Levels of the one-dimensional well e^(−√(x² + 4)), from integrals of the potential

On the whole line, H = −d²/dx² − g v(x), with v = e^(−√(x² + 4)). Write its levels as −κ², with κ₁ > κ₂ > …. Bound κ₁ for g = 0.4, 1.5, 3.4, 6, 12 and 30, using only integrals of v and its derivatives. Relative errors are in brackets.

Bounds are rounded outwards (lower ones down, upper ones up). Percentages come from the printed numbers.

The Faddeev–Zakharov trace identities say that Σκ = I₁ + m₀, Σκ³ = I₃ − 3m₂, Σκ⁵ = I₅ + 5m₄ and Σκ⁷ = I₇ − 7m₆. The I are the Korteweg–de Vries integrals below, and mₙ = −∫₀^∞ kⁿ ln|t(k)| dk/π, where t is the transmission amplitude. Since |t| ≤ 1, the mₙ are moments of a positive measure, and dropping them gives bounds that alternate in direction.

Here v′ = −x e^(−√(4 + x²))/√(4 + x²) and v″ = (x²√(4 + x²) − 4)e^(−√(4 + x²))/(4 + x²)^(3/2). Over the whole line, and enclosed in interval arithmetic,
∫v ≈ 0.55946353
∫v² ≈ 0.049933996
∫v³ ≈ 0.00537567887
∫v⁴ ≈ 0.00062147685
∫v′² ≈ 0.0093469708
∫vv′² ≈ 0.00072858477
∫v″² ≈ 0.0065240915

I₁ = (1/4)∫gv ≈ 0.13986588g
I₃ = (3/16)∫g²v² ≈ 0.0093626242g²
I₅ = (5/32)∫(g³v³ − g²v′²/2) ≈ 0.00083994982g³ − 0.00073023209g²
I₇ = (35/256)∫(g⁴v⁴ − 2g³vv′² + g²v″²/5) ≈ 0.000084967538g⁴ − 0.00019922240g³ + 0.00017839313g²

For g ≤ 3.4 there is exactly one level: I₁ > 0 requires one, a wall at x = 0 removes at most one, and a validated node count finds none on either side of it. So κ₁ lies above I₁ and I₅^(1/5) (if I₅ > 0), and below I₃^(1/3) and I₇^(1/7). Cauchy–Schwarz does better: m₂² ≤ m₀m₄ raises the lower bound, and m₄² ≤ m₂m₆ lowers the upper one. Errors are measured from the middle of the node count's interval.
- g = 0.4: the four integrals are about 0.0559464, 0.00149802, −0.0000630803 and 0.0000179678. So κ₁ is above 0.0559 (40%), and below 0.1145 (22%) and 0.210 (124%). Cauchy–Schwarz leaves 0.0680 (27%) to 0.1069 (14%), and node counting gives 0.09354 < κ₁ < 0.09355.
- g = 1.5: the four integrals are about 0.209799, 0.0210659, 0.00119181 and 0.000159157. So κ₁ is above 0.209 (22%) and 0.2601 (3.2%), and below 0.2762 (2.8%) and 0.287 (6.8%). Cauchy–Schwarz leaves 0.2635 (1.9%) to 0.2710 (0.89%), and node counting gives 0.26860 < κ₁ < 0.26861.
- g = 3.4: the four integrals are about 0.4755440, 0.1082319, 0.02457190 and 0.005586505. So κ₁ is above 0.4755 (0.22%) and 0.476527 (0.0045%), and below 0.476561 (0.0026%) and 0.476610 (0.013%). Cauchy–Schwarz leaves 0.476528 (0.0043%) to 0.4765512 (0.00058%), and node counting gives 0.4765484 < κ₁ < 0.4765485.

With any number of levels, κ₁³ ≤ I₃, κ₁⁷ ≤ I₇ and κ₁² ≥ I₅/I₃. If κ₁³ has to exceed I₃/2, then κ₁⁵ + (I₃ − κ₁³)^(5/3) ≥ I₅ is stronger.
- g = 6: the four integrals are about 0.839195, 0.337054, 0.155141 and 0.0735080. So κ₁ is below 0.6960 (1.1%) and 0.688729 (0.0089%), and above 0.678 (1.5%) and 0.68841 (0.037%). As I₁ exceeds the best upper bound, there are at least two levels. Node counting gives 0.6886675 < κ₁ < 0.6886677, and numerically κ ≈ 0.6887 and 0.2078, whose cubes make up 99.6% of I₃.
- g = 12: the four integrals are about 1.67839, 1.34822, 1.34628 and 1.44332. So κ₁ is below 1.105 (5.1%) and 1.0539 (0.20%), and above 0.999 (5.0%) and 1.05160 (0.021%). As I₁ exceeds the best upper bound, there are at least two levels. Node counting gives 1.051825 < κ₁ < 1.051827, and numerically κ ≈ 1.0518, 0.56762 and 0.097944, whose cubes make up 99.9% of I₃.
- g = 30: the four integrals are about 4.19598, 8.42636, 22.0214 and 63.6053. So κ₁ is below 2.04 (14%) and 1.810 (1.5%), and above 1.61 (9.7%) and 1.64 (8.0%). As I₁ exceeds twice the best upper bound, there are at least three levels. Node counting gives 1.7829 < κ₁ < 1.7830, and numerically κ ≈ 1.7829, 1.2945, 0.81772 and 0.34724, whose cubes make up 99.99% of I₃.